90 bosons on Haldane's sphere at 2l = 15 with V₀ and V₂ repulsion

N = 90 bosons share the 16 orbitals of one Landau level on a sphere, a finite shell with l = 15/2. That is one flux quantum below the value 2l = (1/5) N − 2 of the Read–Rezayi ν = 5 state. With n_m the number of pairs of angular momentum 2l − m (m even), and Haldane's pseudopotentials V_m as coefficients,
H = n₀ + 0.75 n₂.
Bound the ground-state energy E.

Bounds are rounded outwards (lower ones down, upper ones up), and the certificate's constant down. Gaps come from the printed numbers.

The 8 numbers n_m ≥ 0 sum to 4005. Spread evenly over the pair states they give 1509.24, the mean energy of all 5.6×10¹⁷ states. The occupations 21 0 0 0 0 0 0 0 52 0 0 0 0 0 0 17 of the L_z orbitals give E ≤ 1107.27. An unrestricted condensate (0.1 s) gives E ≤ 1107.92. Gaps to the best upper bound are given as shares of the 401.97 gained below that mean.

Minimizing ⟨H⟩ over mean n_m, under conditions that every state obeys, bounds E from below. The rank-k density multipole has the square G_k = 90 + 2 Σ R_k(m) n_m ≥ 0, where the 6j symbol in R_k(m) = 16(−1)^m{15/2 15/2 15−m; 15/2 15/2 k} makes it a polynomial in x = (15 − m)(16 − m)/127.5 − 1: R₁ = x, R₂ = (255 x² + 2 x − 85)/168.
The G_k with k ≤ 1 leave the bound at the trivial 0.
With G₁ and G₂ alone, the minimum 710.77 has n₀ ≈ 710.78, n₄ ≈ 2520.96 and n₁₄ ≈ 773.26, where R₂ ≈ 0.686, −0.504, 0.953 and G₁ = G₂ = 0. Dually, with rounded multipliers, every V_m ≥ 0.1887 + 0.5952 R₁ + 0.4167 R₂, and Σ R_k n_m ≥ −45, so E ≥ 4005·0.1887 − 45·1.0119 ≥ 710.20.
With G₁, …, G₃ alone, the minimum 783.72 has n₀ ≈ 783.72, n₄ ≈ 2253.31, n₁₀ ≈ 430.79 and n₁₂ ≈ 537.17, where R₃ ≈ 0.470, −0.075, 0.045, −0.490 and G₁ = G₂ = G₃ = 0. Dually, again with rounded multipliers, every V_m ≥ 0.2075 + 0.4869 R₁ + 0.4236 R₂ + 0.1535 R₃, so E ≥ 4005·0.2075 − 45·1.0640 ≥ 783.15.
With G₁, …, G₆ alone, the minimum 796.12 has n₀ ≈ 796.12, n₄ ≈ 2144.39, n₈ ≈ 518.47, n₁₀ ≈ 23.06 and n₁₄ ≈ 522.96, where R₆ ≈ 0.067, −0.282, 0.314, −0.296, 0.671 and G₁ = G₂ = G₃ = G₆ = 0.
With G₁, …, G₈ alone, the minimum 982.30 has n₀ ≈ 982.31, n₄ ≈ 1020.86, n₆ ≈ 1033.76, n₈ ≈ 636.44, n₁₀ ≈ 117.87, n₁₂ ≈ 175.02 and n₁₄ ≈ 38.75, where R₈ ≈ 0.009, 0.099, −0.090, −0.048, 0.267, −0.454, 0.435 and G₁ = G₂ = G₅ = G₆ = G₇ = G₈ = 0.
Each row gives the bound, and the multipole that its minimum violates most, both from unrounded n_m.
conditions | E ≥ | gap | worst multipole | time
G_k, k ≤ 1 | 0.00 | 275% | G₂ = −3802 | <1 ms
G_k, k ≤ 2 | 710.77 | 99% | G₇ = −2069 | <1 ms
G_k, k ≤ 3 | 783.72 | 80% | G₆ = −1620 | <1 ms
G_k, k ≤ 4 | 783.72 | 80% | G₆ = −1620 | <1 ms
G_k, k ≤ 5 | 783.72 | 80% | G₆ = −1620 | <1 ms
G_k, k ≤ 6 | 796.12 | 77% | G₇ = −1888 | <1 ms
G_k, k ≤ 8 | 982.30 | 31% | all ≥ 0 | 1 ms

A rounded certificate for the full linear program subtracts
0.2597 G₁ + 0.1526 G₂ + 0.1178 G₅ + 0.1838 G₆ + 0.131 G₇ + 0.0412 G₈
from H, leaving the constant −79.749000 and pair energies ≥ 0.265081. So E ≥ 4005·0.265081 − 79.749000 ≥ 981.90. The best trial state's excess of 125.37 over that sits, by unrounded values, in G₇ (19%), G₈ (17%), G₆ (17%), n₂ (15%), G₁ (12%) and G₂ (10%), with the other 10% in smaller terms. The unrounded certificate, which isn't printed, proves the stronger 982.30.

In all, 982.30 ≤ E ≤ 1107.27, with the lower bound from the unrounded certificate.

The mean n_m at each optimum, and the structure factor from all the unrounded n_m (uncertified):
m | x | spread evenly | linear program | best trial
0 | 0.88 | 912.90 | 982.31 | 731.57
2 | 0.43 | 795.11 | 0 | 500.93
4 | 0.04 | 677.32 | 1020.86 | 1203.93
6 | −0.29 | 559.52 | 1033.76 | 715.07
8 | −0.56 | 441.73 | 636.44 | 166.37
10 | −0.76 | 323.93 | 117.87 | 186.13
12 | −0.91 | 206.14 | 175.02 | 258.09
14 | −0.98 | 88.35 | 38.75 | 242.93
G_k/90 for k = 1, …, 12, linear program: 0, 0, 21.48, 13.91, 0, 0, 0, 0, 6.51, 6.57, 9.10, 12.48.
Best trial: 0.63, 0.92, 1.45, 17.94, 1.18, 1.28, 2.00, 5.84, 6.93, 10.36, 10.50, 7.31.

Adding ⟨H⟩ ≤ 1107.27 and extremizing each quantity proves that every ground state has 646.00 ≤ ⟨n₀⟩ ≤ 1107.27, ⟨n₂⟩ ≤ 615.03, 417.36 ≤ ⟨G₄⟩ ≤ 2138.70 and G₁ ≤ 481.2. As L(L + 1) = 63.75 G₁, its angular momentum is L ≤ 174, out of a possible 675.